Testing whether energies add for a three-term power-law potential in three dimensions

(a) A particle in three dimensions has H = −∇² + V with V = 2r³ + r/4 + 6/r² (ħ²/2m = 1). E₀ is its lowest energy. The ground state has no node, so work among radial states. Here ∇²ψ = ψ″ + 2ψ′/r, with weight r². Let e₁ and e₂ be the corresponding energies with V replaced by V₁ = 2r³ and by V₂ = r/4 + 6/r². Prove or refute the claim E₀ ≥ e₁ + e₂.
(b) As in (a), with V = 2r³ + 4r + 6/r² and V₂ = 4r + 6/r².

Bounds are rounded outwards (lower ones down, upper ones up). Percentages and bounds on e₁ + e₂ come from the rounded numbers as printed.

(a) Adding the two Hamiltonians counts the kinetic energy twice, so the claim is not automatic. For real W(r), integrating ‖ψ′ + Wψ‖² by parts gives H = A†A + U, with A = d/dr + W and U = V + div W − W², where div W = W′ + 2W/r (it is enough to treat ψ that vanish near r = 0). As A†A ≥ 0, H ≥ inf U, and a number lies under U if the difference can be written with no negative term.

For V₁. The state ψ = e^(−a²r²/2) has ⟨rⁿ⁺²⟩/⟨rⁿ⟩ = (n + 3)/(2a²) and ⟨r⟩ = 2/(√π·a), and kinetic energy 3a²/2. So ⟨H⟩ = 3a²/2 + 8/(√π·a³), which has a minimum near a = 1.35, and a = 4/3 gives e₁ ≤ 8/3 + 27/(8√π) < 4.58.

For V₂. The state ψ = r² e^(−a²r²/2) has ⟨rⁿ⁺²⟩/⟨rⁿ⟩ = (n + 7)/(2a²) and ⟨r⟩ = 16/(5√π·a), and kinetic energy 11a²/10. So ⟨H⟩ = 11a²/10 + 4/(5√π·a) + 12a²/5, which has a minimum near a = 0.401, and a = 2/5 gives e₂ ≤ 22/125 + 2/√π + 48/125 = 14/25 + 2/√π < 1.69.

For V. With W = ar, U = 2r³ − a²r² + r/4 + 3a + 6/r², and inf U is largest near a = 1.01. For W = r,
  div W = 3 and W² = r²
  U = 2r³ − r² + r/4 + 3 + 6/r²
  r²(U − 9) = 2r⁵ − r⁴ + r³/4 − 6r² + 6 = (r − 6/5)²(2r³ + 19r²/5 + 649r/100 + 513/125) + 63r/125 + 282/3125 ≥ 0
so E₀ ≥ 9.

So e₁ + e₂ ≤ 6.27 < 9.00 ≤ E₀, and the claim is true here. Numerically (uncertified) e₁ ≈ 4.553, e₂ ≈ 1.686 and E₀ ≈ 12.387, so the sum is off by 136% of the zero-point energy (4.52).

(b) For V₁. The state ψ = e^(−a²r²/2) has ⟨rⁿ⁺²⟩/⟨rⁿ⟩ = (n + 3)/(2a²) and ⟨r⟩ = 2/(√π·a), and kinetic energy 3a²/2. So ⟨H⟩ = 3a²/2 + 8/(√π·a³), which has a minimum near a = 1.35, and a = 4/3 gives e₁ ≤ 8/3 + 27/(8√π) < 4.58.

For V₂. The state ψ = r² e^(−a²r²/2) has ⟨rⁿ⁺²⟩/⟨rⁿ⟩ = (n + 7)/(2a²) and ⟨r⟩ = 16/(5√π·a), and kinetic energy 11a²/10. So ⟨H⟩ = 11a²/10 + 64/(5√π·a) + 12a²/5, which has a minimum near a = 1.01, and a = 1 gives e₂ ≤ 11/10 + 64/(5√π) + 12/5 = 7/2 + 64/(5√π) < 10.73.

For V. With W = br + a/r, U = 2r³ − b²r² + 4r + 3b − 2ab + (−a² + a + 6)/r², and inf U is largest near a = −2.00 and b = 2.31. For W = 9r/4 − 31/(16r),
  div W = 27/4 − 31/(16r²) and W² = 81r²/16 − 279/32 + 961/(256r²)
  U = 2r³ − 81r²/16 + 4r + 495/32 + 79/(256r²)
  r²(U − 7183/432) = 2r⁵ − 81r⁴/16 + 4r³ − 1001r²/864 + 79/256 = (r − 7/6)²[2r(r − 19/192)² + 6167r/18432 + 119/576] + 71/2592 ≥ 0
so E₀ ≥ 7183/432 > 16.62.

So e₁ + e₂ ≤ 15.31 < 16.62 ≤ E₀, and the claim is true here. Numerically (uncertified) e₁ ≈ 4.553, e₂ ≈ 10.705 and E₀ ≈ 16.940, so the sum is off by 34% of the zero-point energy (4.98).